Two-dimensional LiHe⁴⁺ at a bond length of 0.25: finding a lower bound with a short, complete proof

An electron moves in the xz plane around two fixed nuclei on the z axis: A, of charge 3, at z = −0.125, and B, of charge 2, at z = 0.125. Its distances are a from A and b from B. E is the ground-state energy. In atomic units, without the constant Coulomb energy between A and B,
  H = −∇²/2 + V, with V = −3/a − 2/b.
A large variational calculation gives E ≈ −28.5853 (computed), and the continuum starts at 0. The task is to prove a lower bound without a basis set.

Use the elliptic coordinates λ = 4(a + b) and μ = 4(a − b), and let p = λ² − μ², so that λ ≥ 1, −1 ≤ μ ≤ 1 and V = 8μ/p − 40λ/p. The lowest state is unique and has no nodes, so it is a function of λ and μ. With Δ = ∇²,
  |∇λ|² = 64(λ² − 1)/p, |∇μ|² = 64(1 − μ²)/p, ∇λ·∇μ = 0, Δλ = 64λ/p, Δμ = −64μ/p.

The local energy of φ = exp(−S) is
  W = Hφ/φ = V + ΔS/2 − |∇S|²/2.
For any state ψ of this form, integration by parts gives ⟨ψ|H − W|ψ⟩ = ∫|∇ψ − ψ∇φ/φ|²/2 ≥ 0, so E ≥ inf W (Barta's inequality). Here S must be finite inside the region. It may have cusps, but no kink across a line, which would add a delta function to W. To be checked by hand, the proof must be short, so allow at most 15 terms in the numerator of W minus a constant, as one fraction in λ and μ. Limits are for ε → 0⁺. Proved bounds are rounded outwards.

A beam search adds simple terms to S one at a time, within that limit, with constants sized from the variational calculation. At each step it keeps up to three forms of S, judged by their gap to the computed E and the length of the numerator, and in all it tries about 60. The steps below retrace the winning form, and show in hindsight that all but the last fall short of the final bound. Each new term is compared with others that are picked afterwards, from those that do clearly worse, or from the best few of those that are too long for the search.

Start with S = αλ + βμ, for which
  W = −32α²(λ² − 1)/p − 32β²(1 − μ²)/p + 8(4α − 5)λ/p + 8(1 − 4β)μ/p.
A search over simple configurations finds a few that bound inf W from above.
  At λ = 1, μ = ε − 1 (at A), εW tends to C₁ = 16α + 16β − 24, which must not be negative.
  At λ = 1.5, μ = 1 (on the axis, 0.063 from B), W is W₁ = −32α² + 192α/5 − 128β/5 − 208/5.
So inf W ≤ W₁ + 8C₁/5 = −32α² + 64α − 80 = −48 − 32(α − 1)². Whatever the coefficients, that is at most −48.

Some candidates for a term γf, with all the coefficients optimized (computed):
  f | terms in the numerator | best γ | inf W
  μ² | 7 | −0.19 | −30.7
  ln(2 − μ²) | 13 | 0.21 | −33.8
  λμ | 7 | no gain (meaning under about 1% of what is left to gain)
  μ²/(3 + λ) | 24 | −0.82 | −31.3
Another candidate within the limit, ln(4 − μ), does better at this step. But the winning form has f = μ², for which Δf = 128(1 − 2μ²)/p, so that S = αλ + βμ + γμ² and
  W = 64γ(1 − μ²)/p − 32α²(λ² − 1)/p + 8(4α − 5)λ/p + 8(1 − 4β)μ/p − 64γμ²/p − 32(1 − μ²)(β + 2γμ)²/p.
A search over simple configurations finds a few that bound inf W from above.
  At λ = 1 + ε, μ = 1 (at B), εW tends to C₁ = 16α − 16β − 32γ − 16, which must not be negative.
  At λ = 1, μ = −0.5 (between A and B, 0.063 from A), W is W₁ = −32β² + 64βγ − 32γ² + 128α/3 + 64β/3 + 128γ/3 − 176/3.
  At λ = 1.5, μ = −0.75 (0.094 from A), W is W₂ = −640α²/27 − 224β²/27 + 224βγ/9 − 56γ²/3 + 256α/9 + 128β/9 − 128γ/27 − 352/9.
So inf W ≤ W₁/8 + 7W₂/8 + 2C₁/5 = −560α²/27 − 304β²/27 + 268βγ/9 − 61γ²/3 + 1648α/45 + 392β/45 − 1568γ/135 − 2158/45, which is concave. Whatever the coefficients, that is at most −30.1.

Some candidates for a term δf, with all the coefficients optimized (computed):
  f | terms in the numerator | best δ | inf W
  μ⁶ | 13 | 0.0074 | −30.41
  λμ | 11 | no gain
  ln(2 − μ) | 13 | 0.49 | −29.99
  μ³ | 9 | −0.030 | −29.42
  λ/(2 + λ) | 27 | −0.22 | −30.24
The winning form has f = μ³, for which Δf = 192(2μ − 3μ³)/p, so that S = αλ + βμ + γμ² + δμ³ and
  W = 64γ(1 − μ²)/p − 32α²(λ² − 1)/p + 8(4α − 5)λ/p + 8(1 − 4β)μ/p + 192δμ(1 − μ²)/p − 64γμ²/p − 96δμ³/p − 32(1 − μ²)(β + 2γμ + 3δμ²)²/p.
A search over simple configurations finds a few that bound inf W from above.
  At λ = 1 + ε, μ = −1 (at A), εW tends to C₁ = 16α + 16β − 32γ + 48δ − 24, which must not be negative.
  At λ = 1.25, μ = −0.75 (0.063 from A), W is W₁ = −18α² − 14β² + 42βγ − 189βδ/4 − 63γ²/2 + 567γδ/8 − 5103δ²/128 + 40α + 24β − 8γ − 45δ/2 − 56.
  At λ = 1.5, μ = 2/3 (0.10 from B), W is W₂ = −288α²/13 − 128β²/13 − 1024βγ/39 − 1024βδ/39 − 2048γ²/117 − 4096γδ/117 − 2048δ²/117 + 1728α/65 − 768β/65 + 256γ/65 + 1536δ/65 − 1968/65.
So inf W ≤ 23W₁/50 + 27W₂/50 + 1241C₁/5200 = −6579α²/325 − 3821β²/325 + 1671βγ/325 − 3735βδ/104 − 1245γ²/52 + 71229γδ/5200 − 2312229δ²/83200 + 59433α/1625 + 13777β/1625 − 14934γ/1625 + 6933δ/500 − 155471/3250, which is concave. Whatever the coefficients, that is at most −29.21.

Some candidates for a term ηf, with all the coefficients optimized (computed):
  f | terms in the numerator | best η | inf W
  λμ | 14 | no gain
  ln(1 + μ²) | 17 | −0.024 | −29.21
  μ⁶ | 14 | 0.0027 | −29.31
  ln(5 + λ² − μ²) | 34 | 0.11 | −29.18
  ln(λ) | 11 | −0.044 | −28.96
  ln(1.5 − μ) | 15 | −0.074 | −29.19
  ln(1.3 + μ) | 15 | −0.0070 | −29.37
The winning form has f = ln(λ), for which Δf = 64/(λ²p), so that S = αλ + βμ + γμ² + δμ³ + η ln(λ).
The optimum has α ≈ 0.919, β ≈ 0.315, γ ≈ −0.201, δ ≈ −0.0298 and η ≈ −0.0440. To leave room to round the coefficients, aim for E ≥ −29. No short proof of that is found, nor of E ≥ −29.1, so settle for E ≥ −29.18. The best bound proved along the way is E ≥ −29, with S = 23λ/25 + 63μ/200 − 81μ²/400 − 3μ³/100 − 9 ln(λ)/200, but its proof is not short enough to check by hand.

Round the coefficients to fractions one at a time, optimizing the rest again. Repeat with larger denominators, and keep the shortest proof found. With S = 0.92λ + 0.32μ − 0.195μ² − 0.025μ³ − 0.04 ln(λ),
  p(V + 29.18) = 29.18λ² − 40λ + 8μ − 29.18μ²
  pΔS/2 = 29.44λ − 1.28/λ² − 12.48 − 15.04μ + 24.96μ² + 7.2μ³
  p|∇S|²/2 = 32(0.92 − 0.04/λ)²(λ² − 1) + 32(1 − μ²)(0.32 − 0.39μ − 0.075μ²)²
The variables separate, as p(W + 29.18) = F + G with
  F = −1.2288/λ² − 2.3552/λ + 27.0336 − 8.2048λ + 2.0952λ²
  G = −12.48 − 7.04μ − 4.22μ² + 7.2μ³ − 32(1 − μ²)(0.32 − 0.39μ − 0.075μ²)²
Numerically, F is lowest near λ = 1.59, at 17.32, and G near μ = −0.77, at −17.17. As p > 0, it is enough to prove F ≥ 17.2 and G ≥ −17.2.
Clearing the denominators of F,
  N = 1250λ²(F − 17.2) = −1536 − 2944λ + 12292λ² − 10256λ³ + 2619λ⁴
Put λ = 1 + w, with w ≥ 0. Then
  N = 175 + 1348w − 2762w² + 220w³ + 2619w⁴
Rounding each coefficient down gives N ≥ 10Q, where
  Q = 17 + 130w − 280w² + 22w³ + 260w⁴
    Its terms come closest to cancelling near w = 0.69, so try simple squares, including some that are small there, and choose among them by linear programming:
    = w(2 − 3w)²(31 + 22w) + 17 + 6w + 4w² + 7w³ + 62w⁴
Clearing the denominators of G,
  M = 1250(17.2 + G) = 1804 + 1184μ − 5343μ² − 3324μ³ + 3939μ⁴ + 2340μ⁵ + 225μ⁶
Put μ = 1 − 2v, with 0 ≤ v ≤ 1. Then
  M = 825 − 18664v + 140376v² − 322656v³ + 304224v⁴ − 118080v⁵ + 14400v⁶
    Its terms come closest to cancelling near v = 0.89, so try simple squares, including some that are small there, and choose among them by linear programming:
    = (1 − v)(33 + 4v²)(7 − 78v + 80v²)²/2 + 8v²(5 + 8v)(7 − 9v²)² + 72v²(1 − v) + v²(1 − v)²(2491 + 3000v³)/2 + (1 − v)⁴(19 + 400v + 1719v² + 12230v³)/2 + 7 + v/2 + v⁶/2 + v⁷
In the final forms, every term is a product of squares and of factors that are nonnegative in the allowed ranges, so W ≥ −29.18 everywhere, and E ≥ −29.18.